XY network of six spins with a uniform cavity mode

With Pauli matrices X, Y, Z, and no cut-off on the quanta, whose energy is the unit,
H = h + a†a + gV(a + a†), g = 0.3,
h = X₁ + X₂ + X₃ + X₄ + X₅ + X₆ + 0.25(X₁X₂ + Y₁Y₂ + X₂X₃ + Y₂Y₃ + X₂X₄ + Y₂Y₄ + X₂X₅ + Y₂Y₅ + X₂X₆ + Y₂Y₆ + X₃X₄ + Y₃Y₄ + X₄X₅ + Y₄Y₅ + X₅X₆ + Y₅Y₆),
V = Z₁ + Z₂ + Z₃ + Z₄ + Z₅ + Z₆.
Enclose the lowest energy E.

Bounds are rounded outwards (lower ones down, upper ones up). Gaps come from the printed numbers.

h has the lowest level −4.700. With |A|² = A†A, dropping |a + gV|² leaves h − 0.09V² ≥ −5.465, where
V² = 6 + 2(Z₁Z₂ + Z₁Z₃ + Z₁Z₄ + Z₁Z₅ + Z₁Z₆ + Z₂Z₃ + Z₂Z₄ + Z₂Z₅ + Z₂Z₆ + Z₃Z₄ + Z₃Z₅ + Z₃Z₆ + Z₄Z₅ + Z₄Z₆ + Z₅Z₆).
The bound ignores the commutators
C = [h, V] = −2i(Y₁ + Y₂ + Y₃ + Y₄ + Y₅ + Y₆),
D = [V, C] = −4(X₁ + X₂ + X₃ + X₄ + X₅ + X₆),
C†C = 24 + 8(Y₁Y₂ + Y₁Y₃ + Y₁Y₄ + Y₁Y₅ + Y₁Y₆ + Y₂Y₃ + Y₂Y₄ + Y₂Y₅ + Y₂Y₆ + Y₃Y₄ + Y₃Y₅ + Y₃Y₆ + Y₄Y₅ + Y₄Y₆ + Y₅Y₆).

Eigenstates have ⟨[H, Va]⟩ = ⟨(C − V)a − gV²⟩ = 0. Adding cg times this and its adjoint turns the square into |a + g(1 − c)V − gcC|², and leaves h − g²[(1 + c²)V² − c(1 − c)D + c²C†C]. Its lowest level, a lower bound on E for any c, is at least −5.396 at c = 0.05, −5.349 at 0.1, −5.327 at 0.15, −5.329 at 0.2 and −5.358 at 0.25 (near the best of eleven values tried, 20 ms in all). For c = 0.15 the operator is
h − 0.092025V² + 0.011475D − 0.002025C†C = −0.60075 + 0.9541(X₁ + X₂ + X₃ + X₄ + X₅ + X₆) + 0.25(X₁X₂ + X₂X₃ + X₂X₄ + X₂X₅ + X₂X₆ + X₃X₄ + X₄X₅ + X₅X₆) + 0.2338(Y₁Y₂ + Y₂Y₃ + Y₂Y₄ + Y₂Y₅ + Y₂Y₆ + Y₃Y₄ + Y₄Y₅ + Y₅Y₆) − 0.18405(Z₁Z₂ + Z₁Z₃ + Z₁Z₄ + Z₁Z₅ + Z₁Z₆ + Z₂Z₃ + Z₂Z₄ + Z₂Z₅ + Z₂Z₆ + Z₃Z₄ + Z₃Z₅ + Z₃Z₆ + Z₄Z₅ + Z₄Z₆ + Z₅Z₆) − 0.0162(Y₁Y₃ + Y₁Y₄ + Y₁Y₅ + Y₁Y₆ + Y₃Y₅ + Y₃Y₆ + Y₄Y₆).

The adiabatic bound works with the coordinate q = (a + a†)/2 instead. The zero-point energy of an oscillator of frequency κ gives a†a ≥ (1 − κ²)q² − (1 − κ)/2, and what is left can be minimized at each q. The lowest level of h + 0.6qV is concave in q, so it lies above its chords, and its slope is at most 3.6 in size. At q = 0, ±0.4, …, ±2.4 it is at least −4.701, −4.893, −5.519, −6.474, −7.588, −8.791, −10.05. With κ = 0.1 the worst piece is −3.132 − 2.785q + 0.99q² − 0.45, at q ≈ 1.407, so E ≥ −5.541. A finer and wider grid gives −5.527 at κ = 0.1, and a coherent state at q = 1.4 gives E ≤ −5.056.

Ritz gives −4.856 with 1 quantum, −4.929 with 2, −5.056 with 4 and −5.1410 with 8. From below, E ≥ x if every 64×64 pivot Fₙ = h + n − x − (n + 1)g²VFₙ₊₁⁻¹V is positive, where a completed square shows Fₙ ≥ n/2 for large n. With that and Ritz at 25 quanta, E is in [−5.1431795, −5.1431794] (0.1 s). Relative to the shift from h's level (≈ 0.443) the gaps are 73% (square), 41% (commutator) and 87% (adiabatic).

uncertified means | h | V² | D | C†C
lowest level at c = 0 | −3.67 | 19.89 | 17.92 | 9.49
at c = 0.15 | −3.54 | 21.33 | 16.93 | 10.47
Ritz state, with ⟨a†a⟩ ≈ 1.7 | −3.27 | 22.22 | 15.07 | 21.08

As g varies, with the lower bounds on the left:
g | square | commutator (c) | adiabatic (κ) | E | coherent state
0.075 | −4.726 | −4.716 (0.2) | −4.726 (0.95) | [−4.710, −4.709] | −4.700
0.15 | −4.803 | −4.764 (0.2) | −4.791 (0.82) | [−4.741, −4.740] | −4.700
0.225 | −4.950 | −4.865 (0.2) | −4.951 (0.5) | [−4.809, −4.808] | −4.700
0.3 | −5.465 | −5.327 (0.15) | −5.527 (0.1) | [−5.144, −5.143] | −5.056
0.45 | −8.463 | −8.396 (0.05) | −8.764 (0.05) | [−8.294, −8.293] | −8.270
0.6 | −13.674 | −13.630 (0.05) | −14.065 (0) | [−13.574, −13.573] | −13.563